Cutting an open sawtooth chain of 7 triangles into fragments: lower bounds in the Hubbard model

The 15 sites have one orbital each, and the 21 bonds are 1–2–…–8, 1–9, 2–9, 2–10, 3–10, 3–11, 4–11, 4–12, 5–12, 5–13, 6–13, 6–14, 7–14, 7–15 and 8–15. The Hamiltonian is H = −Σ tᵢⱼhᵢⱼ + U Σ nᵢ↑nᵢ↓, where hᵢⱼ = Σσ (c†ᵢσ cⱼσ + h.c.) hops along a bond. The hopping tᵢⱼ is −1.5 on 1–2, 2–9, 7–8 and 7–15, and −1 on the other bonds, with U = 4.

We bound E₀, the lowest energy of this finite lattice model with 10 electrons, using interacting pieces of at most five sites.

Bounds are rounded outwards (lower ones down, upper ones up), unless marked “about”. Gaps and percentages come from the printed numbers.

From above, the best determinant found, with Sᶻ = 1, gives −12.835 and a matrix-product state of bond dimension 200 gives E₀ ≤ −13.414, with a hopping energy of −15.1. For a lower bound, put xᵢ = nᵢ − 1 and qᵢ = xᵢ²/2. Since Σxᵢ = −5, the on-site terms equal 4Σqᵢ − 10, and any multiple μ(Σxᵢ + 5) can be subtracted. If H is cut into pieces, E₀ is at least the sum of their lowest eigenvalues, each taken over all electron numbers N and spins S (Anderson's bound).

Start with the stars (a site and its neighbours). A piece that lies inside a larger one is dropped. Each term is shared equally among those of the six pieces that contain it. Here μ = −2.4, which leaves a constant of 2. Like pieces share a row.

piece | how many | N, S | energy ≥
1.5(h₁₂ + h₂₉) + h₁₉ + 0.5(h₂₃ + h₂,₁₀ + h₃,₁₀) + 4(q₁ + q₉) + 2(q₂ + q₁₀) + (4/3)q₃ + 2.4(x₁ + x₉) + 1.2(x₂ + x₁₀) + 0.8x₃ | 2 | 4, 0 | −4.181
0.5(h₂₃ + h₂,₁₀ + h₃₄ + h₃,₁₀ + h₃,₁₁ + h₄,₁₁) + 2(q₂ + q₁₀ + q₁₁) + (4/3)(q₃ + q₄) + 1.2(x₂ + x₁₀ + x₁₁) + 0.8(x₃ + x₄) | 2 | 4, 0 | −2.142
0.5(h₃₄ + h₃,₁₁ + h₄₅ + h₄,₁₁ + h₄,₁₂ + h₅,₁₂) + (4/3)(q₃ + q₄ + q₅) + 2(q₁₁ + q₁₂) + 0.8(x₃ + x₄ + x₅) + 1.2(x₁₁ + x₁₂) | 2 | 4, 0 | −2.137

So E₀ ≥ 2 − 2×4.181 − 2×2.142 − 2×2.137 = −14.920. The pieces' ground states disagree: ⟨h₄,₁₁⟩ is −0.87 in {3, 4, 5, 11, 12} but −0.50 in {2, 3, 4, 10, 11} (the symmetry-averaged trial state has −0.53), and ⟨q₂⟩ is 0.147 in {2, 3, 4, 10, 11} but 0.211 in {1, 2, 3, 9, 10} (the trial state has 0.195). Moving a little of a term to the piece where it contributes the higher energy raises the sum.

The next table tunes the shares, then adds a free-electron piece that spans the whole graph (its minimum is −Σ|one-electron levels|), and then lets overlapping pieces trade terms Sᵢ·Sⱼ, xᵢxⱼ and longer hops that cancel in the sum. Each entry has its own tuned μ.

pieces | how many | sites in each | equal | tuned | free piece | trades | gap/hopping energy | seconds
bonds | 21 | 2 | −29.241 | −27.599 | −16.447 | −16.447 | 20% | 1.2
stars | 6 | 5 | −14.776 | −13.794 | −13.794 | −13.630 | 1.4% | 2.6
connected triples | 31 | 3 | −23.448 | −15.344 | −15.344 | −14.729 | 8.7% | 3.7
triangles | 7 | 3 | −15.438 | −15.344 | −15.344 | −15.344 | 13% | 0.6
connected sets of four | 44 | 4 | −20.383 | −14.897 | −14.897 | −14.070 | 4.3% | 10

For the stars, the three steps remove 72%, 0% and 12% of the equal shares' gap. Without the free piece, the tuned bonds do worse than simply dropping U, which gives about −17.82.

Here is a whole certificate on the stars, with the shares from the column “tuned” rounded. Here μ = −2.62, which leaves a constant of 3.1. Copies are images under the symmetries of H. A piece's slack is its mean in the symmetry-averaged trial state less its bound.

piece | copies | N, S | energy ≥ | slack
1.5(h₁₂ + h₂₉) + h₁₉ + 0.62h₂₃ + 0.73h₂,₁₀ + 0.46h₃,₁₀ + 4(q₁ + q₉) + 3.97q₂ + 0.16q₃ + 2.45q₁₀ + 2.62(x₁ + x₉) + 2.4x₂ + 0.48x₃ + 1.65x₁₀ | 2 | 2, 0 | −4.360 | 0.039
0.38(h₂₃ + h₄,₁₁) + 0.27h₂,₁₀ + 0.51h₃₄ + 0.54h₃,₁₀ + 0.66h₃,₁₁ + 0.03q₂ + 3.56q₃ + 0.37q₄ + 1.55q₁₀ + 2.12q₁₁ + 0.22x₂ + 1.76x₃ + 0.46x₄ + 0.97x₁₀ + 1.39x₁₁ | 2 | 3, 3/2 | −1.950 | 0.093
0.49h₃₄ + 0.34h₃,₁₁ + 0.5h₄₅ + 0.62h₄,₁₁ + 0.64h₄,₁₂ + 0.36h₅,₁₂ + 0.28q₃ + 3.38q₄ + 0.25q₅ + 1.88q₁₁ + 2q₁₂ + 0.38x₃ + 1.77x₄ + 0.39x₅ + 1.23x₁₁ + 1.31x₁₂ | 2 | 3, 3/2 | −2.145 | 0.066

So E₀ ≥ 3.1 − 2×4.360 − 2×1.950 − 2×2.145 = −13.810. The slacks of all copies add up to 0.396, which is this certificate's gap, and 47% of that lies in the piece on {2, 3, 4, 10, 11} and its image. The best entry in the table of all the cuts gives −13.630 ≤ E₀ ≤ −13.414.